One hole at infinite repulsion on a graph of seven sites and nine bonds

Six electrons, at most one to a site, move with the hopping T for each spin, whose one-particle matrix is also called T. For this Hamiltonian H, enclose the lowest eigenvalue E₀, and compare it with the fully polarized states, for
  (a) T = −(c₁†c₂ + 2c₁†c₃ + c₂†c₄ + c₂†c₅ + 2c₃†c₅ + 3c₃†c₆ + 3c₃†c₇ + c₄†c₇ + 3c₆†c₇ + h.c.)
  (b) T = (c₁†c₂ + c₁†c₃ + c₂†c₄ + c₂†c₅ + c₃†c₅ + c₃†c₆ + c₃†c₇ + c₄†c₇ + 3c₆†c₇ + h.c.)
  (c) T = −(c₁†c₂ + c₁†c₃ + c₂†c₄ + c₂†c₅ + c₃†c₅ + 2c₃†c₆ + 2c₃†c₇ + c₄†c₇ + 2c₆†c₇ + h.c.)

Bounds are rounded outwards (lower ones down, upper ones up). Percentages come from the rounded numbers as printed.

(a) Split a state by the hole's site. Each hop maps one part unitarily onto another, so by Cauchy–Schwarz the energy is at least that of one particle whose amplitudes are the parts' norms, with every hopping negative (Nagaoka). For a positive vector, the least ratio of image to vector bounds that matrix from below. The negative hoppings map (8, 4, 24, 4, 8, 21, 21) to (−52, −20, −158, −25, −52, −135, −139), so E₀ ≥ −139/21 ≥ −6.6191.

Among polarized electrons the hole moves with −T. For the hole's amplitudes x in a polarized state, xᵀ(9/2 − T)x = (1/2)(2x₃ + 3x₆ + 2x₇)² + (1/10)(2x₃ + 2x₄ + 5x₇)² + (1/18)(9x₁ + 2x₂ + 4x₃)² + (1/18)(2x₂ + 4x₃ + 9x₅)² + (1/2610)(−80x₂ + 29x₃ − 36x₄)² + (3/1798)(31x₂ − 2x₄)² + (223/62)x₄², so no polarized state lies below −9/2.

Pair the electrons instead, in singlets (i,j) = (c†ᵢ↑c†ⱼ↓ + c†ⱼ↑c†ᵢ↓)/√2, and add up one pairing for each site of the hole:
hole | singlets | amplitude a
1 | (2,3)(4,5)(6,7) | 2
2 | (1,4)(3,5)(6,7) | 0
3 | (1,2)(4,5)(6,7) | 7
4 | (1,2)(3,6)(5,7) | 1
5 | (1,2)(3,4)(6,7) | 2
6 | (1,2)(3,7)(4,5) | 6
7 | (1,2)(3,6)(4,5) | 6
A hop moves one end of a singlet, and each loop of 2k sites by which two pairings differ gives their overlap a factor (−½)ᵏ⁻¹. The hops have the overlaps −1/2 on 1–2, 2–4, 2–5; 1 on 1–3, 3–5, 3–6, 3–7, 4–7, 6–7. So ⟨H⟩ = −2Σ |Tᵢⱼ|·overlap·aᵢaⱼ/Σ aᵢ² = −2(28 + 28 + 126 + 126 + 6 + 108)/130 = −422/65 ≤ −6.4923, and no ground state is fully polarized.

Hence −6.6191 ≤ E₀ ≤ −6.4923, a gap of 2.0% of the trial energy's depth below the spectrum's mean (at 0). Numerically (uncertified) E₀ ≈ −6.5220, so the lower bound has 77% of the slack.

(b) The negative hoppings map (5, 5, 13, 7, 5, 19, 20) to (−18, −17, −49, −25, −18, −73, −77), so E₀ ≥ −3.85.

Here −T already has only negative hoppings, so a polarized state is a ground state. The amplitudes (2, 2, 6, 3, 2, 9, 9) go to (−8, −7, −22, −11, −8, −33, −36), and ⟨H⟩ = −832/219 ≤ −3.7990.

Hence −3.85 ≤ E₀ ≤ −3.7990, a gap of 1.3% of the trial energy's depth below the spectrum's mean (at 0). Numerically E₀ ≈ −3.8035, so the lower bound has 91% of the slack.

(c) The negative hoppings map (7, 5, 25, 7, 7, 23, 24) to (−30, −21, −108, −29, −30, −98, −103), so E₀ ≥ −4.32.

For the hole's amplitudes x in a polarized state, xᵀ(3 − T)x = (1/3)(3x₁ + x₂ + x₃)² + (1/3)(x₂ + 3x₄ + x₇)² + (1/3)(x₂ + x₃ + 3x₅)² + (1/3)(2x₃ + 3x₆ + 2x₇)² + (1/9)(−2x₂ + 3x₃ + 2x₇)² + (1/72)(x₂ + 8x₇)² + (37/24)x₂², so no polarized state lies below −3.

Pair the electrons instead:
hole | singlets | amplitude a
1 | (2,6)(3,5)(4,7) | 2
2 | (1,5)(3,6)(4,7) | −1
3 | (1,5)(2,6)(4,7) | 6
4 | (1,5)(2,6)(3,7) | 2
5 | (1,3)(2,6)(4,7) | 2
6 | (1,5)(2,4)(3,7) | −4
7 | (1,5)(2,6)(3,4) | 6
The hops have the overlaps −1/2 on 1–2, 2–4, 2–5, 3–6, 6–7; 1 on 1–3, 3–5, 3–7, 4–7. So ⟨H⟩ = −2(1 + 12 + 1 + 1 + 12 + 24 + 72 + 12 + 24)/101 = −318/101 ≤ −3.1485, and no ground state is fully polarized.

Hence −4.32 ≤ E₀ ≤ −3.1485, a gap of 37% of the trial energy's depth below the spectrum's mean (at 0). Numerically E₀ ≈ −4.2716, so the upper bound has 96% of the slack.